Slowest relaxation of a stirred mixture of 3 species

N particles react by
2A ⇌ A + B, k = 3 forward, 3 back
2A ⇌ 2C, k = 3 forward, 3 back
A + B ⇌ B + C, k = 2 forward, 2 back
A + B ⇌ 2C, k = 1 forward, 1 back
2B ⇌ B + C, k = 1 forward, 1 back
at rates k·nn′/N, or k·n(n − 1)/N for like reactants. Bound the master equation's least nonzero decay rate Δ, over all compositions, as N → ∞.

All bounds are rounded outwards (lower ones down, upper ones up). The percentage width comes from the printed bounds.

Write dp/dt = −Hp/N. Detailed balance holds at A:B:C = 1:1:1, so H is similar to a sum of positive terms hᵢⱼ, one for each pair of particles. Two particles: H = [[12,−3,0,0,−6], [−6,6,0,−2,−2], [0,0,2,−1,0], [0,−2,−2,3,0], [−6,−1,0,0,8]] on AA,AB,BB,BC,CC; and H = 0 on any other pair. So a pair term has norm at most 17.026.

Upper bounds. The fractions obey a′ = −9a² + 2bc + 7c², b′ = 3a² − 4ab − b² + bc + c², c′ = 6a² + 4ab + b² − 3bc − 8c². Near an equilibrium, linear observables are eigenfunctions up to an error of order 1/√N, so each nonzero eigenvalue x of the linearized dynamics is at least Δ. Its matrix is minus the Jacobian. For example, by composition A:B:C,
1:1:1 has [[18,−2,−16], [−2,5,−3], [−16,−3,19]]/3, x(3x² − 42x + 86) = 0, so Δ ≤ (21 − √183)/3 ≤ 2.4908.

Lower bounds. H² sums products of pair terms that coincide (≥ 0), share one particle (T) or are disjoint (R ≥ 0). If T + tR ≥ κH for n particles and some fixed t, averaging over the n-subsets of N particles gives T + tR(n − 3)/(N − 3) ≥ κH(N − 2)/(n − 2). For large N the left side is at most H², so Δ ≥ κ/(n − 2). For n = 3, κ is the least generalized eigenvalue away from the zero mode. On the class of connected states on which H acts:
AAA,AAB,AAC,ABB,ABC,ACC,BBB,BBC,BCC,CCC: H = [[36,−6,0,0,0,−6,0,0,0,0], [−18,24,0,−6,−2,−2,0,0,−6,0], [0,0,12,0,−3,0,0,0,0,−18], [0,−6,0,14,−1,0,0,−4,−2,0], [0,−4,−6,−2,9,0,0,0,−4,−6], [−18,−2,0,0,0,8,0,0,0,0], [0,0,0,0,0,0,6,−2,0,0], [0,0,0,−4,0,0,−6,8,−2,0], [0,−6,0,−2,−2,0,0,−2,14,0], [0,0,−6,0,−1,0,0,0,0,24]], T = [[918,−252,0,36,6,−138,0,0,36,0], [−756,450,12,−120,−30,36,0,24,−94,12], [0,12,72,6,3,0,0,0,0,−288], [108,−120,6,128,−2,12,12,−48,−16,6], [36,−60,6,−4,48,4,0,12,−28,−114], [−414,36,0,12,2,74,0,0,12,0], [0,0,0,4,0,0,30,−18,4,0], [0,24,0,−48,6,0,−54,60,−30,0], [108,−94,0,−16,−14,12,12,−30,116,0], [0,4,−96,2,−19,0,0,0,0,384]], κ = −3.863
That proves nothing.

Lower bounds on Δ as n grows. Knabe's version uses only the n-particle gap ε and the pair term's norm, and the other columns are κ/(n − 2):
n | largest matrix | gap ε of H ≥ | Knabe (ε − 17.026)/(n − 2) | t = 0 | t = 1 | t = 100 | seconds
3 | 10 | 2.788 | none | fails (≈ −3.9) | fails (≈ −3.9) | fails (≈ −3.9) | 0.01
4 | 15 | 5.216 | none | fails (≈ −0.85) | fails (≈ −0.40) | 1.84 | 0.02
5 | 21 | 7.695 | none | fails (≈ −0.029) | 0.384 | 2.37 | 0.02
7 | 36 | 12.85 | none | 0.604 | 1.10 | 2.441 | 0.03
10 | 66 | 20.54 | 0.439 | 0.999 | 1.59 | 2.464 | 0.04
15 | 136 | 33.14 | 1.23 | 1.27 | 1.93 | 2.476 | 0.1
25 | 351 | 58.14 | 1.78 | 1.46 | 2.17 | 2.4830 | 0.7

So 2.4830 ≤ Δ ≤ 2.4908, a width of 0.31% of the upper bound. A worst state (uncertified) at n = 25, t = 100 has mean composition 33:35:32%, against 33:33:33% (100% in all before rounding) for the best equilibrium above.